Binary alloy on the hcp lattice, with V₁, V₁′, V₂ and V₃

The infinite hcp lattice consists of the integer points (x, y, z) with x − y ≡ 0 mod 3 for even z and x − y ≡ 1 mod 3 for odd z, with metric R² = x² + xy + y² + 2z². Each site has an occupation n = 0 or 1, and H = Σ V nᵢnⱼ, counting each pair once, with couplings labelled by symmetry class. A solute atom has n = 1, and a host atom n = 0.

class | R² | example | pairs per site
1 | 3 | (0,0,0) to (1,1,0), Δz = 0 | 3
1′ | 3 | (0,0,0) to (1,0,1), Δz = ±1 | 3
2 | 6 | (0,0,0) to (0,2,1) | 3
3 | 8 | (0,0,0) to (0,0,2) | 1

Bound the least energy per site E₀ at each concentration θ from 0 to 1/2, for (V₁, V₁′, V₂, V₃) = (8, 5, 2, 2), (12, 12, 1, 2), (8, −3, 2, 7), (12, 13, 9, 2), (3, 2, 1, 1), (8, 8, 3, 1), (5, 2, 2, 1), (3, 1, 1, 1) and (20, 15, 8, 4).

With spatial averages θ = ⟨n⟩ and P = ⟨nᵢnⱼ⟩, the energy per site is E = 3V₁P₁ + 3V₁′P₁′ + 3V₂P₂ + V₃P₃. An inequality that holds in every state of a small cluster can be averaged over all the cluster's symmetry images. That makes it a linear constraint on these moments in any configuration, periodic or not. Below, a, b, c, … are the values on a cluster's sites, in order, and brackets give the classes of their pairs. Coexisting domains of two structures attain the chord between their points (θ, E). Kanamori's method proves a chord to be E₀ by writing E minus the chord as a sum of nonnegative terms.

For (8, 5, 2, 2), E = 24P₁ + 15P₁′ + 6P₂ + 2P₃. A search of periodic cells suggests these structures, with moments (θ, P₁, P₁′, P₂, P₃):
I: the pure host; (0, 0, 0, 0, 0); E = 0
II: solute atoms only where 2x − z ≡ 1 mod 6 (6-site cell, space group R32); (1/6, 0, 0, 0, 0); E = 0
III: solute atoms only where 2x − z ≡ 0 mod 5 (10-site cell, space group C2/c); (1/5, 0, 0, 1/15, 0); E = 2/5
IV: solute atoms only where x + z ≡ 0 mod 3 (6-site cell, space group C2/c); (1/3, 0, 1/9, 1/9, 0); E = 7/3
V: solute atoms only where 2x − z ≡ 0, 1 mod 5 (10-site cell, space group C2/c); (2/5, 1/15, 2/15, 1/5, 0); E = 24/5
VI: solute atoms only where 3x + z ≡ 0, 1, 4, 5 mod 9 (18-site cell, space group C2/c); (4/9, 1/9, 5/27, 5/27, 0); E = 59/9
VII: solute atoms only where 2x − z ≡ 0, 1, 4 mod 6 (6-site cell, space group C2); (1/2, 1/6, 2/9, 2/9, 1/6); E = 9

Chord I–II is exact, as E = 24P₁ + 15P₁′ + 6P₂ + 2P₃ ≥ 0.
On the regular octahedron a (0,0,0), b (1,1,0), c (−1,2,0), d (1,0,1), e (−1,1,1), f (0,2,1) [ab, ac, bc, de, df, ef in class 1; ad, ae, bd, bf, ce, cf in 1′; af, be, cd in 2], the integer N = a+b+c+d+e+f has ⟨N⟩ = 6θ and ⟨N²⟩ = 6θ + 12P₁ + 12P₁′ + 6P₂, so (N−1)(N−2) ≥ 0 gives L₁ = 1 − 6θ + 6P₁ + 6P₁′ + 3P₂ ≥ 0.
Chord II–III is exact, as E − (12θ − 2) = 2L₁ + 12P₁ + 3P₁′ + 2P₃ ≥ 0.
On the triangular bipyramid a (1,0,−1), b (2,−1,0), c (0,0,0), d (1,1,0), e (1,0,1) [bc, bd, cd in 1; ab, ac, ad, be, ce, de in 1′; ae in 3], N = a+b+c+d+e has ⟨N⟩ = 5θ and ⟨N²⟩ = 5θ + 6P₁ + 12P₁′ + 2P₃, so (N−1)(N−2) ≥ 0 gives L₂ = 1 − 5θ + 3P₁ + 6P₁′ + P₃ ≥ 0.
Chord III–IV is exact, as E − ((29/2)θ − 5/2) = 2L₁ + (1/2)L₂ + (21/2)P₁ + (3/2)P₃ ≥ 0.
On (0,0,0), (1,1,0), (−1,2,0) [all pairs in class 1], (a+b+c−1)(a+b+c−2) ≥ 0 gives L₃ = 1 − 3θ + 3P₁ ≥ 0.
On the sites of L₁, N = a+b+c+d+e+f has ⟨N⟩ = 6θ and ⟨N²⟩ = 6θ + 12P₁ + 12P₁′ + 6P₂, so (N−2)(N−3) ≥ 0 gives L₄ = 1 − 4θ + 2P₁ + 2P₁′ + P₂ ≥ 0.
Chord IV–V is exact, as E − (37θ − 10) = (1/2)L₂ + (7/2)L₃ + 6L₄ + (3/2)P₃ ≥ 0.
On the sites of L₂, N = a+b+c+d+e has ⟨N⟩ = 5θ and ⟨N²⟩ = 5θ + 6P₁ + 12P₁′ + 2P₃, so (N−2)(N−3) ≥ 0 gives L₅ = 3 − 10θ + 3P₁ + 6P₁′ + P₃ ≥ 0.
Chord V–VI is exact, as E − ((79/2)θ − 11) = (7/2)L₃ + 6L₄ + (1/2)L₅ + (3/2)P₃ ≥ 0.
On a (0,0,0), b (1,0,1), c (−1,1,1), d (0,2,1), e (0,0,2) [bc, bd, cd in 1; ab, ac, be, ce in 1′; ad, de in 2; ae in 3], N = a+b+c+d+e has ⟨N⟩ = 5θ and ⟨N²⟩ = 5θ + 6P₁ + 8P₁′ + 4P₂ + 2P₃, so (N−2)(N−3) ≥ 0 gives L₆ = 3 − 10θ + 3P₁ + 4P₁′ + 2P₂ + P₃ ≥ 0.
Chord VI–VII is exact, as E − (44θ − 13) = 4L₃ + 3L₄ + (1/2)L₅ + (3/2)L₆ ≥ 0.

The formation energies E − 47θ are −47/6 (II), −9 (III), −40/3 (IV), −14 (V), −43/3 (VI) and −29/2 (VII). A linear program at fixed θ also bounds E₀, starting from the range that the one-site moment leaves each term alone (Fréchet's inequalities). The table gives its bound at the θ of II, III, IV, V, VI and VII as larger clusters are admitted, and the worst gap there, relative to the 26/9 by which IV beats a random arrangement with the same θ, which has E = 47/9.

θ | 1/6 | 1/5 | 1/3 | 2/5 | 4/9 | 1/2 | gap
each term alone (Fréchet) | 0 | 0 | 0 | 0 | 0 | 0 | 312%
plus L on ≤ 3 sites | 0 | 0 | 0 | 8/5 | 8/3 | 4 | 173%
plus L on ≤ 5 sites | 0 | 0 | 3/2 | 19/5 | 53/9 | 17/2 | 35%
plus L on ≤ 6 sites | 0 | 2/5 | 7/3 | 24/5 | 59/9 | 9 | 0

For (12, 12, 1, 2), E = 36P₁ + 36P₁′ + 3P₂ + 2P₃. The candidates are:
I: θ = 0, E = 0
II: θ = 1/6, E = 0
III: θ = 1/5, E = 1/5
VIII: solute atoms only where y + 2z ≡ 0 mod 4 (8-site cell, space group Pmmn); (1/4, 0, 0, 1/6, 1/4); E = 1
IV: θ = 1/3, E = 13/3
V: θ = 2/5, E = 39/5
IX: solute atoms only where y + 2z ≡ 0, 1 mod 4 (8-site cell, space group Pnma); (1/2, 1/6, 1/6, 1/3, 1/2); E = 14

Chord I–II is exact, as E = 36P₁ + 36P₁′ + 3P₂ + 2P₃ ≥ 0.
Chord II–III is exact, as E − (6θ − 1) = L₁ + 30P₁ + 30P₁′ + 2P₃ ≥ 0.
Chord III–VIII is exact, as E − (16θ − 3) = L₁ + 2L₂ + 24P₁ + 18P₁′ ≥ 0.
On the regular tetrahedron a (2,−1,0), b (0,0,0), c (1,1,0), d (1,0,1) [ab, ac, bc in 1; ad, bd, cd in 1′], N = a+b+c+d has ⟨N⟩ = 4θ and ⟨N²⟩ = 4θ + 6P₁ + 6P₁′, so (N−1)(N−2) ≥ 0 gives L₇ = 1 − 4θ + 3P₁ + 3P₁′ ≥ 0.
Chord VIII–IV is exact, as E − (40θ − 9) = L₁ + 2L₂ + 6L₇ + 6P₁ ≥ 0.
Chord IV–V is exact, as E − (52θ − 13) = 3L₄ + 10L₇ + 2P₃ ≥ 0.
Chord V–IX is exact, as E − (62θ − 17) = 2L₃ + 3L₄ + 2L₅ + 6L₇ ≥ 0.
The formation energies E − 77θ are −77/6 (II), −76/5 (III), −73/4 (VIII), −64/3 (IV), −23 (V) and −49/2 (IX). At θ = 1/2 the linear program's bound, with Fréchet's inequalities always kept, drops from 14 to 13 without L₃, 27/2 without L₄ and 53/4 without L₅. No other single L matters there.

For (8, −3, 2, 7), E = 24P₁ − 9P₁′ + 6P₂ + 7P₃. The candidates are:
I: θ = 0, E = 0
X: solute atoms only at (0,0,0), (1,0,1), with periods (1,1,2), (1,1,−2), (−2,4,0) (8-site cell, space group C2/c); (1/4, 0, 1/12, 0, 0); E = −3/4
IV: θ = 1/3, E = −1/3
XI: solute atoms only where 2x − z ≡ 0, 1, 4 mod 7 (14-site cell, space group C2/c); (3/7, 2/21, 4/21, 1/7, 0); E = 10/7
XII: solute atoms only where 2x + 2y + z ≡ 0, 3 mod 4 (4-site cell, space group C2/m); (1/2, 1/6, 1/4, 1/4, 0); E = 13/4

On the sites of L₂, N = b+c+d−a−e has ⟨N⟩ = θ and ⟨N²⟩ = 5θ + 6P₁ − 12P₁′ + 2P₃, so N(N−1) ≥ 0 gives L₈ = 2θ + 3P₁ − 6P₁′ + P₃ ≥ 0.
Chord I–X is exact, as E + 3θ = (3/2)L₈ + (39/2)P₁ + 6P₂ + (11/2)P₃ ≥ 0.
Chord X–IV is exact, as E − (5θ − 2) = 2L₁ + (7/2)L₈ + (3/2)P₁ + (7/2)P₃ ≥ 0.
Chord IV–XI is exact, as E − ((37/2)θ − 13/2) = (1/2)L₃ + 6L₄ + (7/2)L₈ + (7/2)P₃ ≥ 0.
On (0,0,0), (0,2,1), (0,0,2) [ab, bc in 2; ac in 3], (a+b+c−1)(a+b+c−2) ≥ 0 gives L₉ = 1 − 3θ + 2P₂ + P₃ ≥ 0.
Chord XI–XII is exact, as E − ((51/2)θ − 19/2) = (13/2)L₃ + (3/2)L₈ + 3L₉ + (5/2)P₃ ≥ 0.
The formation energies E − 28θ are −31/4 (X), −29/3 (IV), −74/7 (XI) and −43/4 (XII). At θ = 1/2 the linear program's bound drops from 13/4 to 25/8 without L₃ and 1 without L₈. No other single L matters there.

For (12, 13, 9, 2), E = 36P₁ + 39P₁′ + 27P₂ + 2P₃. The candidates are:
I: θ = 0, E = 0
II: θ = 1/6, E = 0
XIII: solute atoms only where 2x + 2y + z ≡ 1 mod 4 (4-site cell, space group Imm2); (1/4, 1/12, 0, 0, 0); E = 3
XIV: solute atoms only where 2x − z ≡ 0, 2 mod 6 (6-site cell, space group R32); (1/3, 1/6, 0, 0, 1/6); E = 19/3
XV: solute atoms only where z ≡ 1 mod 2 (2-site cell, space group P-6m2); (1/2, 1/2, 0, 0, 1/2); E = 19

Chord I–II is exact, as E = 36P₁ + 39P₁′ + 27P₂ + 2P₃ ≥ 0.
Chord II–XIII is exact, as E − (36θ − 6) = 6L₁ + 3P₁′ + 9P₂ + 2P₃ ≥ 0.
On the sites of L₆, N = a+b+c+d+e has ⟨N⟩ = 5θ and ⟨N²⟩ = 5θ + 6P₁ + 8P₁′ + 4P₂ + 2P₃, so (N−1)(N−2) ≥ 0 gives L₁₀ = 1 − 5θ + 3P₁ + 4P₁′ + 2P₂ + P₃ ≥ 0.
Chord XIII–XIV is exact, as E − (40θ − 7) = 5L₁ + (1/2)L₂ + (3/2)L₁₀ + 9P₂ ≥ 0.
On the tetrahedron a (0,0,0), b (1,0,1), c (0,2,1), d (0,0,2) [bc in 1; ab, bd in 1′; ac, cd in 2; ad in 3], N = a+b+c+d has ⟨N⟩ = 4θ and ⟨N²⟩ = 4θ + 2P₁ + 4P₁′ + 4P₂ + 2P₃, so (N−1)(N−2) ≥ 0 gives L₁₁ = 1 − 4θ + P₁ + 2P₁′ + 2P₂ + P₃ ≥ 0.
Chord XIV–XV is exact, as E − (76θ − 19) = 17L₄ + 2L₁₁ + P₁′ + 6P₂ ≥ 0.
The formation energies E − 104θ are −52/3 (II), −23 (XIII), −85/3 (XIV) and −33 (XV). At θ = 1/2 the linear program's bound drops from 19 to 67/4 without L₄. No other single L matters there.

For (3, 2, 1, 1), E = 9P₁ + 6P₁′ + 3P₂ + P₃. The candidates are:
I: θ = 0, E = 0
II: θ = 1/6, E = 0
IV: θ = 1/3, E = 1
VI: θ = 4/9, E = 8/3
VII: θ = 1/2, E = 11/3

Chord I–II is exact, as E = 9P₁ + 6P₁′ + 3P₂ + P₃ ≥ 0.
Chord II–IV is exact, as E − (6θ − 1) = L₁ + 3P₁ + P₃ ≥ 0.
Chord IV–VI is exact, as E − (15θ − 4) = L₃ + 3L₄ + P₃ ≥ 0.
Chord VI–VII is exact, as E − (18θ − 16/3) = (4/3)L₃ + L₄ + L₆ ≥ 0.
The formation energies E − 19θ are −19/6 (II), −16/3 (IV), −52/9 (VI) and −35/6 (VII).

For (8, 8, 3, 1), E = 24P₁ + 24P₁′ + 9P₂ + P₃. The candidates are:
I: θ = 0, E = 0
II: θ = 1/6, E = 0
III: θ = 1/5, E = 3/5
IV: θ = 1/3, E = 11/3
V: θ = 2/5, E = 33/5
VII: θ = 1/2, E = 23/2

Chord I–II is exact, as E = 24P₁ + 24P₁′ + 9P₂ + P₃ ≥ 0.
Chord II–III is exact, as E − (18θ − 3) = 3L₁ + 6P₁ + 6P₁′ + P₃ ≥ 0.
Chord III–IV is exact, as E − (23θ − 4) = 3L₁ + L₂ + 3P₁ ≥ 0.
Chord IV–V is exact, as E − (44θ − 11) = 9L₄ + 2L₇ + P₃ ≥ 0.
Chord V–VII is exact, as E − (49θ − 13) = L₃ + 9L₄ + L₅ ≥ 0.
The formation energies E − 58θ are −29/3 (II), −11 (III), −47/3 (IV), −83/5 (V) and −35/2 (VII). At θ = 1/2 the linear program's bound drops from 23/2 to 45/4 without L₃, 10 without L₄ and 67/6 without L₅. No other single L matters there.

For (5, 2, 2, 1), E = 15P₁ + 6P₁′ + 6P₂ + P₃. The candidates are:
I: θ = 0, E = 0
II: θ = 1/6, E = 0
X: θ = 1/4, E = 1/2
IV: θ = 1/3, E = 4/3
XVI: solute atoms only where x + y + z ≡ 0 mod 2 (4-site cell, space group Pmmn); (1/2, 1/6, 1/3, 0, 1/2); E = 5

Chord I–II is exact, as E = 15P₁ + 6P₁′ + 6P₂ + P₃ ≥ 0.
Chord II–X is exact, as E − (6θ − 1) = L₁ + 9P₁ + 3P₂ + P₃ ≥ 0.
Chord X–IV is exact, as E − (10θ − 2) = 2L₁ + L₈ ≥ 0.
Chord IV–XVI is exact, as E − (22θ − 6) = 6L₄ + L₈ ≥ 0.
The formation energies E − 28θ are −14/3 (II), −13/2 (X), −8 (IV) and −9 (XVI). At θ = 1/2 the linear program's bound drops from 5 to 9/2 without L₄. No other single L matters there.

For (3, 1, 1, 1), E = 9P₁ + 3P₁′ + 3P₂ + P₃. The candidates are:
I: θ = 0, E = 0
II: θ = 1/6, E = 0
X: θ = 1/4, E = 1/4
IV: θ = 1/3, E = 2/3
XI: θ = 3/7, E = 13/7
XII: θ = 1/2, E = 3

Chord I–II is exact, as E = 9P₁ + 3P₁′ + 3P₂ + P₃ ≥ 0.
Chord II–X is exact, as E − (3θ − 1/2) = (1/2)L₁ + 6P₁ + (3/2)P₂ + P₃ ≥ 0.
Chord X–IV is exact, as E − (5θ − 1) = L₁ + (1/2)L₈ + (3/2)P₁ + (1/2)P₃ ≥ 0.
Chord IV–XI is exact, as E − ((25/2)θ − 7/2) = (1/2)L₃ + 3L₄ + (1/2)L₈ + (1/2)P₃ ≥ 0.
On a (1,0,−1), b (1,−2,0), c (2,−1,0), d (0,0,0), e (3,0,0), f (1,1,0), g (−1,2,0), k (1,0,1), add these lines, whose means follow the arrows:
  −2(b + e + g) − 3(c + d + f) − 4(a + k) → −23θ
  bc + bd + cd + ce + cf + df + dg + ef + fg → 9P₁
  ac + ad + af + ck + dk + fk → 6P₁′
  ab + ae + ag + bk + ek + gk → 6P₂
  2ak → 2P₃
Over 2⁸ states the least sum is −7, so L₁₂ = 7 − 23θ + 9P₁ + 6P₁′ + 6P₂ + 2P₃ ≥ 0.
Chord XI–XII is exact, as E − (16θ − 5) = (3/2)L₃ + (1/2)L₁₂ ≥ 0.
The formation energies E − 16θ are −8/3 (II), −15/4 (X), −14/3 (IV), −5 (XI) and −5 (XII). At θ = 1/3 the linear program's bound drops from 2/3 to 1/2 without L₈. No other single L matters there.

For (20, 15, 8, 4), E = 60P₁ + 45P₁′ + 24P₂ + 4P₃. The candidates are:
I: θ = 0, E = 0
II: θ = 1/6, E = 0
X: θ = 1/4, E = 15/4
IV: θ = 1/3, E = 23/3
XI: θ = 3/7, E = 124/7
VI: θ = 4/9, E = 175/9
VII: θ = 1/2, E = 26

Chord I–II is exact, as E = 60P₁ + 45P₁′ + 24P₂ + 4P₃ ≥ 0.
Chord II–X is exact, as E − (45θ − 15/2) = (15/2)L₁ + 15P₁ + (3/2)P₂ + 4P₃ ≥ 0.
Chord X–IV is exact, as E − (47θ − 8) = 8L₁ + (1/2)L₈ + (21/2)P₁ + (7/2)P₃ ≥ 0.
Chord IV–XI is exact, as E − ((211/2)θ − 55/2) = (7/2)L₃ + 24L₄ + (1/2)L₈ + (7/2)P₃ ≥ 0.
Chord XI–VI is exact, as E − (109θ − 29) = (9/2)L₃ + 21L₄ + (1/2)L₁₂ + 3P₃ ≥ 0.
Chord VI–VII is exact, as E − (118θ − 33) = (9/2)L₃ + 15L₄ + L₅ + (3/2)L₁₂ ≥ 0.
The formation energies E − 133θ are −133/6 (II), −59/2 (X), −110/3 (IV), −275/7 (XI), −119/3 (VI) and −81/2 (VII). At θ = 1/2 the linear program's bound drops from 26 to 101/4 without L₃, 47/2 without L₄ and 311/12 without L₁₂. No other single L matters there.

The searches whose results were kept took 0.2 s, with candidate clusters and inequalities already listed.